Free energy of a sixteen-vertex model on the square lattice

Each edge of the infinite square lattice is empty (0) or carries a bond (1). A vertex has Boltzmann weight 1 with one bond or three bonds; 3 with two bonds in line; 2 with four bonds; and is otherwise forbidden. Bound κ = lim Z^(1/N), where Z sums these weights on a rectangle of N vertices, with the outgoing edges free. The free energy per vertex is −kT ln κ.

Bounds are rounded outwards (lower ones down, upper ones up). Gaps and percentages come from the printed numbers.

Let λₙ and μₙ be the growth factors of Z per row on an open strip and on a cylinder, with rows of n vertices. Building Z column by column instead uses a matrix S that is symmetric, because the weights are mirror symmetric. Rayleigh's principle for S, with half of a strip as trial vector, gives κ^(n−m) ≥ λₙ/λₘ for even m < n, and tr Sⁿ gives κⁿ ≤ μₙ for even n (Calkin–Wilf).

Each growth factor is the top eigenvalue of a transfer matrix T, in which a row stands for the n edges that lead to the next. Rows equivalent under spatial symmetry form one class. Entry (i, j) sums the weights of all rows of class j that can follow one of class i. Rows that are forbidden, or that nothing can follow, are left out.

With no vertices a row is one free edge, so λ₀ = 2.
Strip of 1, on 0, 1: T = [5 2; 2 7], so λ₁ = 6 + √5 ≈ 8.2361.
Strip of 2, on 00, 01, 11: T = [17 10 2; 5 18 7; 2 14 25] has the characteristic factor x³ − 60x² + 1029x − 4942, so λ₂ ≈ 34.029.
Cylinder of 2, joined both ways round, on 00, 01, 11: T = [11 6 2; 3 10 5; 2 10 15] has the characteristic factor x³ − 36x² + 353x − 910, so μ₂ ≈ 21.619.
Strip of 3, on 000, 001, 010, 011, 101, 111: T = [56 34 17 10 5 2; 17 60 5 18 16 7; 17 10 43 32 2 7; 5 18 16 62 7 25; 5 32 2 14 51 25; 2 14 7 50 25 90] maps (6, 7, 6, 9, 9, 16) to (843, 970, 848, 1273, 1251, 2267), so 970/7 ≤ λ₃ ≤ 2267/16. Numerically, λ₃ ≈ 140.78.
Cylinder of 3, on 000, 001, 011, 111: T = [36 33 9 2; 11 35 18 5; 3 18 35 15; 2 15 45 50] maps (24, 22, 27, 52) to (1937, 1780, 2193, 4193), so 4193/52 ≤ μ₃ ≤ 2193/27. Numerically, μ₃ ≈ 80.885.
Strip of 4, on 0000, 0001, 0010, 0011, 0101, 0110, 0111, 1001, 1011, 1111: T = [185 112 112 34 34 17 10 17 10 2; 56 198 34 60 60 5 18 55 32 7; 56 34 162 60 48 43 32 5 18 7; 17 60 60 192 32 16 62 16 62 25; 17 60 48 32 140 16 62 16 58 25; 17 10 86 32 32 130 110 2 14 25; 5 18 32 62 62 55 220 7 50 90; 17 110 10 32 32 2 14 178 102 25; 5 32 18 62 58 7 50 51 200 90; 2 14 14 50 50 25 180 25 180 325] maps (17, 19, 16, 23, 20, 19, 32, 22, 30, 58) to (9960, 11085, 9427, 13395, 11563, 11135, 18564, 12827, 17642, 33709), so 11563/20 ≤ λ₄ ≤ 9427/16. Numerically, λ₄ ≈ 582.85.
Cylinder of 4, on 0000, 0001, 0011, 0101, 0111, 1111: T = [119 144 44 22 12 2; 36 128 64 32 26 5; 11 64 108 16 60 15; 11 64 32 76 60 15; 3 26 60 30 130 50; 2 20 60 30 200 175] maps (6, 5, 5, 5, 7, 14) to (1876, 1588, 1636, 1556, 2208, 4412), so 1556/5 ≤ μ₄ ≤ 1636/5. Numerically, μ₄ ≈ 317.03.

Each eigenvalue lies between a Rayleigh quotient and the largest ratio (Tv)ᵢ/vᵢ of a positive vector (Collatz–Wielandt), and what follows uses those enclosures unrounded, or the exact values. The table skips some odd n, takes the best m, and gives the least gap so far in ln κ over the estimated entropy, Δ ≈ 0.89 per vertex.
n | m | κ ≥ | κ ≤ | gap/Δ | time
1 | 0 | 4.1180 | – | – | <0.01 s
2 | 0 | 4.1248 | 4.6496 | 13% | <0.01 s
3 | 2 | 4.1372 | – | 13% | <0.01 s
4 | 2 | 4.1386 | 4.2197 | 2.2% | <0.01 s
5 | 4 | 4.1417 | – | 2.1% | <0.01 s
6 | 4 | 4.1422 | 4.1621 | 0.54% | <0.01 s
8 | 6 | 4.1439 | 4.1502 | 0.17% | <0.01 s
10 | 8 | 4.1447 | 4.1471 | 0.065% | 0.01 s
12 | 10 | 4.14515 | 4.14613 | 0.027% | 0.04 s
14 | 12 | 4.14536 | 4.14580 | 0.012% | 0.2 s
16 | 14 | 4.14547 | 4.14568 | 0.0057% | 0.9 s

Altogether 1.422016 ≤ ln κ ≤ 1.422067. Averaging each vertex weight independently, like Pauling, gives κ ≈ 4 × 16/16 = 4.0000, whose logarithm lies 4.0% of Δ below the lower bound.